Order of two Bloch levels at H in a body-centred cubic lattice with space group I4̄3m

A particle in the infinite continuum has H = −∇² + V, with

V = −0.2 C₁ − 0.3 C₂
C₁ = cos(x + y) + cos(x − y) + cyclic
C₂ = sin 2x sin y sin z + cyclic

Lengths are in units of a/2π and energies of (2πħ/a)²/2m, for a cube of side a. Reciprocal vectors G = (h, j, l) have integer entries with h + j + l even, and |G|² = h² + j² + l².

At Bloch vector k = (1, 0, 0), sector A is odd under (x, y, z) → (−y, −x, z) and (−y, x, −z). Sector B is even under (−y, −x, z), (z, y, x) and (y, x, z). Bound their lowest levels, E_A and E_B, and Δ = E_B − E_A. “+ cyclic” adds the two images, under x → y → z → x, of all the terms before it in its sum.

Bounds are rounded outwards (lower ones down, upper ones up). Percentages, and bounds on Δ for this V, come from the printed numbers.

Term by term V ≥ −(0.2×6 + 0.3×3) = −2.1, and subdividing the cell proves V ≥ v = −1.21.

Sector A has symmetrized waves of kinetic energy 1, 5, 5, …, of which ten are needed.

function | kinetic energy t | mean square
f₁ = cos x − cos y | 1 | 1
f₂ = cos 2x cos y − cos x cos 2y | 5 | 1/2
f₃ = cos 2x cos z − cos 2y cos z | 5 | 1/2
f₄ = cos 3x − cos 3y | 9 | 1
f₅ = sin 2x sin y sin 2z − sin x sin 2y sin 2z | 9 | 1/4
f₆ = cos 3x cos y cos z − cos x cos 3y cos z | 11 | 1/4
f₇ = sin 3x sin y sin z − sin x sin 3y sin z | 11 | 1/4
f₈ = cos 3x cos 2y − cos 2x cos 3y | 13 | 1/2
f₉ = sin 3x sin 2y sin 2z − sin 2x sin 3y sin 2z | 17 | 1/4
f₁₀ = sin 4x sin 2y sin z − sin 2x sin 4y sin z | 21 | 1/4

C₁f₁ = −f₁ + f₂ + f₃
C₂f₁ = (1/2) f₅ + (1/2) f₇
Vf₁ = 0.2 f₁ − 0.2 f₂ − 0.2 f₃ − 0.15 f₅ − 0.15 f₇
C₁f₂ = (1/2) f₁ − (1/2) f₂ + f₃ + (1/2) f₄ + f₆ + (1/2) f₈
C₂f₂ = (1/4) f₅ + (1/2) f₇ + (1/4) f₉ + (1/4) f₁₀
Vf₂ = −0.1 f₁ + 0.1 f₂ − 0.2 f₃ − 0.1 f₄ − 0.075 f₅ − 0.2 f₆ − 0.15 f₇ − 0.1 f₈ − 0.075 f₉ − 0.075 f₁₀

So f₁ has energy θ = 1 + 0.2 = 1.2, and squared couplings (after normalization) w₂ = 0.2²/2 = 0.02, w₃ = 0.2²/2 = 0.02, w₅ = 0.15²/4 = 0.005625 and w₇ = 0.15²/4 = 0.005625. Orthogonal to f₁ and f₂, H ≥ t + v ≥ 5 − 1.21 = 3.79. So E = 1.1847 is a lower bound if the Schur complement of H − E on f₁ and f₂ is nonnegative. Each other function lowers that by at most the product of its couplings over t + v − E, which leaves [[a, b], [b, c]], with
a = 0.0153 − 0.02/2.6053 − 0.005625/6.6053 − 0.005625/8.6053 ≥ 0.00611
c = 1.95765 − 0.02/2.6053 − (73/6400)/6.6053 − 0.015625/8.6053 − 0.005/10.6053 − (9/6400)/14.6053 − (9/6400)/18.6053 ≥ 1.94578
|b| = |−0.1 − 0.02/2.6053 − 0.0028125/6.6053 − 0.005625/8.6053| ≤ 0.10876
As a > 0 and ac ≥ b², E_A ≥ 1.1847. From above, f₁ + u f₂ has energy (1.2 − 0.2 u + 2.55 u²)/(1 + 0.5 u²), and u = 0.051 gives E_A ≤ 1.1949.

Sector B starts at t = 1, 3, 3, …, of which eight are needed.

function | t | mean square
g₁ = cos x + cos y + cos z | 1 | 3/2
g₂ = cos x cos y cos z | 3 | 1/8
g₃ = sin x sin y sin z | 3 | 1/8
g₄ = cos 2x cos y + cos 2x cos z + cyclic | 5 | 3/2
g₅ = cos 2x cos 2y cos z + cyclic | 9 | 3/8
g₆ = sin 2x sin 2y sin z + cyclic | 9 | 3/8
g₇ = sin 3x sin y sin z + cyclic | 11 | 3/8
g₈ = sin 3x sin 2y sin 2z + cyclic | 17 | 3/8

C₁g₁ = 2 g₁ + 6 g₂ + g₄
C₂g₁ = (3/2) g₃ + g₆ + (1/2) g₇
Vg₁ = −0.4 g₁ − 1.2 g₂ − 0.45 g₃ − 0.2 g₄ − 0.3 g₆ − 0.15 g₇
C₁g₂ = (1/2) g₁ + (1/2) g₄ + (1/2) g₅
C₂g₂ = (1/8) g₆ + (1/8) g₈
Vg₂ = −0.1 g₁ − 0.1 g₄ − 0.1 g₅ − 0.0375 g₆ − 0.0375 g₈

Here θ = 1 − 0.4 = 0.6, and w₂ = 1.2²/12 = 0.12, w₃ = 0.45²/12 = 0.016875, w₄ = 0.2² = 0.04, w₆ = 0.3²/4 = 0.0225 and w₇ = 0.15²/4 = 0.005625. Keeping g₁ and g₂, with E = 0.515 below 3 − 1.21:
a = 0.085 − 0.016875/1.275 − 0.04/3.275 − 0.0225/7.275 − 0.005625/9.275 ≥ 0.0558
c = 497/2400 − 0.01/3.275 − (73/25600)/7.275 − (9/25600)/15.275 ≥ 0.2036
|b| = |−0.1 − 0.02/3.275 − 0.0028125/7.275| ≤ 0.1065
As a > 0 and ac ≥ b², E_B ≥ 0.515. From above, g₁ + u g₂ has energy (0.6 − 0.2 u + 0.25 u²)/(1 + (1/12) u²), and u = 0.49 gives E_B ≤ 0.552.

So far −0.6799 ≤ Δ ≤ −0.6327, which already puts B lower. Now let P project on a sector's n functions of least kinetic energy, listed above or not. Ritz's upper bound ignores the rest. Schur's lower bound keeps the couplings to them, but lowers V to −1.21 among them. Aronszajn's lowers W = V + 1.21 ≥ 0 to WP(PWP)⁻¹PW, and also bounds the second level, which Temple's inequality needs.

sector | n | Ritz (upper) | Schur | Aronszajn | Temple | (upper − best lower)/splitting | time
A | 1 | 1.200 | 1.183 | 1.183 | 1.180 | 2.6% | 4 ms
A | 4 | 1.1891 | 1.1873 | 1.1873 | 1.1854 | 0.27% | 4 ms
A | 9 | 1.1875647 | 1.1875562 | 1.1875563 | 1.1875334 | 0.0013% | 3 ms
B | 1 | 0.60 | 0.47 | 0.49 | 0.42 | 17% | 5 ms
B | 3 | 0.545 | 0.521 | 0.523 | 0.505 | 3.3% | 5 ms
B | 7 | 0.52702 | 0.52630 | 0.52631 | 0.52422 | 0.11% | 5 ms
B | 17 | 0.52638558 | 0.52638517 | 0.52638517 | 0.52638143 | 6.2×10⁻⁵% | 4 ms

Hence −0.66117953 ≤ Δ ≤ −0.66117072, and B is lower. Among all the levels at this k (uncertified), E_A is shared by bands 5 and 6 and E_B is band 1.

First-order perturbation theory gives Δ = −0.6. Second order gives 1.2 − 0.04/4 − 0.005625/8 − 0.005625/10 ≈ 1.18873 for A, which is provably too high, by about 0.18% of |Δ|. For B it gives 0.6 − 0.136875/2 − 0.04/4 − 0.0225/8 − 0.005625/10 ≈ 0.51819, which is provably too low, by about 1.2% of |Δ|.

With λV in place of V, the two unrounded second-order sums predict Δ ≈ −0.6 λ − 0.07055 λ².

λ | predicted | certified Δ
−1 | 0.529 | [0.521, 0.522]
0.25 | −0.154 | [−0.155, −0.154]
0.5 | −0.318 | [−0.317, −0.316]
1 | −0.671 | [−0.662, −0.661]
2 | −1.48 | [−1.41, −1.40]
4 | −3.53 | [−2.99, −2.98]